A one-dimensional cluster A₂BC with contact forces

The real line holds two bosons A of mass 3, one particle B of mass 2 and one particle C of mass 2. H = Σpᵢ²/2mᵢ + Σgᵢⱼδ(xᵢ − xⱼ) over six pairs (ħ = 1), where g(AA) = 1, g(AB) = 0, g(AC) = −2 and g(BC) = −3. Is A₂BC stable, and where is the bottom E of its spectrum?

Decimal bounds, including those on the margin of stability, are rounded outwards (lower ones down, upper ones up). Percentages come from the printed bounds.

A pair of reduced mass μ has the cusp exp(−κ|x|), with κ = −μg: κ(AA) = −1 × 3/2 = −3/2, κ(AB) = 0 × 6/5 = 0, κ(AC) = 2 × 6/5 = 12/5 and κ(BC) = 3 × 1 = 3. So AC is bound at −½ × 12/5 × 2 = −12/5 and BC is bound at −½ × 3 × 3 = −9/2.

Hall–Post: the internal kinetic energy is the sum of the pairs' relative ones with weights (mᵢ + mⱼ)/10, and each weight divides that pair's energy. Dropping the AA repulsion leaves E ≥ −2 × (12/5)/(1/2) − (9/2)/(2/5) = −417/20 = −20.8500.

Barta: E is at least the least Hψ/ψ of any positive ψ. The product ψ of the six cusps cancels every δ, and decays in each gap at the rate a = Σκ of the pairs spanning it. With vᵢ = −∂ᵢ ln ψ/mᵢ, the six orderings up to reflection have
ordering | a | v | Hψ/ψ = −Σ½mv² | probability
AABC | 9/10, 24/5, 39/5 | −3/10, −13/10, −3/2, 39/10 | −27/200 − 507/200 − 9/4 − 1521/100 = −2013/100 | 15/286
AACB | 9/10, 24/5, 3 | −3/10, −13/10, 9/10, 3/2 | −27/200 − 507/200 − 81/100 − 9/4 = −573/100 | 3/22
ABAC | 9/10, 39/10, 39/5 | −3/10, −3/2, −13/10, 39/10 | −27/200 − 9/4 − 507/200 − 1521/100 = −2013/100 | 120/1859
ABCA | 9/10, 39/10, 9/10 | −3/10, −3/2, 3/2, 3/10 | −27/200 − 9/4 − 9/4 − 27/200 = −477/100 | 80/143
ACAB | 9/10, 39/10, 3 | −3/10, −3/2, 3/10, 3/2 | −27/200 − 9/4 − 27/200 − 9/4 = −477/100 | 24/143
BAAC | 3, 39/10, 39/5 | −3/2, −3/10, −13/10, 39/10 | −9/4 − 27/200 − 507/200 − 1521/100 = −2013/100 | 36/1859
The least value, in AABC, ABAC and BAAC, proves E ≥ −2013/100 = −20.1300. The probabilities go as 1/Πa, and averaging gives E ≤ −1539/220 ≤ −6.9954.

The v need not be a gradient. Squaring ∂ᵢ + mᵢvᵢ proves E ≥ −max Σ½mv² whenever the separation speeds of two neighbours, before and after their exchange, add up to at least −2g: −2 for AA, 0 for AB, 4 for AC and 6 for BC. The optimum rounds to this, with v reversed and negated in mirror images.
ordering | v | Σ½mv²
AABC | 0, −0.98, −1.17, 2.64 | 9.7791
AACB | −0.44, −1.44, 0.32, 2.51 | 9.8033
ABAC | −0.37, −0.99, −0.8, 2.76 | 9.76305
ABCA | −0.98, −1.91, 1.09, 1.53 | 9.78815
ACAB | −1.42, −1.25, 0.99, 1.92 | 9.74365
BAAC | −0.76, −0.14, −1.14, 2.69 | 9.7925
In ABCA, for instance, AB has −0.93 + 0.93 = 0 with BACA, BC has 3 + 3 = 6 with ACBA and CA has 0.44 + 3.56 = 4 with ABAC. Hence E ≥ −9.8033.

For an upper bound, let the rate in a gap depend freely on the two groups that it separates: a = 2.4 for A–ABC, 3.9 for B–A₂C, 6.5 for C–A₂B, 5.1 for A₂–BC and 5.2 for AB–AC.
ordering | probability, rounded to sum to 1 | v | Σ½mv² | contacts Σga
AABC | 0.1171 | −0.8, −0.9, −0.7, 3.25 | 13.23 | 2.4 − 19.5 = −17.1
AACB | 0.1951 | −0.8, −0.9, 0.6, 1.95 | 6.338 | 2.4 − 10.2 − 11.7 = −19.5
ABAC | 0.1148 | −0.8, −1.4, −13/30, 3.25 | 13.76 | −13
ABCA | 0.3110 | −0.8, −1.4, 1.4, 0.8 | 5.840 | −15.6 − 4.8 = −20.4
ACAB | 0.1914 | −0.8, −1.4, 13/30, 1.95 | 7.004 | −4.8 − 10.4 = −15.2
BAAC | 0.0706 | −1.95, −13/30, −13/30, 3.25 | 14.93 | 5.2 − 13 = −7.8
The unrounded entries give E ≤ −8.5262, and sums of 3, 8 and 24 such functions, with identical particles told apart and then symmetrized, give −8.7244, −8.8299 and −8.8710 (1.5 s).

Against E ≤ −8.8710, relative gaps are 135% for Hall–Post, 127% for Barta and 10% for the unrounded v, whose bound is −9.7789 (20 ms). Dropping the AA repulsion lowers that to −10.747. Uncertified, the optimum's multipliers (and the trial state) give probability 0.199 (0.270) to ABCA, 0.185 (0.194) to AACB and 0.153 (0.185) to ACAB, the trial state's three likeliest orderings, while ⟨δ⟩ is 0.48 (0.97) for AA, 1.29 (1.55) for AB, 2.61 (2.32) for AC and 3.20 (3.13) for BC.

The same bound on the fragments gives thresholds of at least −7.4643 for A + ABC, at least −4.5908 for B + A₂C, −9/2 for A₂ + BC, −12/5 for AB + AC and 0 for C + A₂B. So A₂BC is stable, by at least 1.4067, or about 16% of |E|.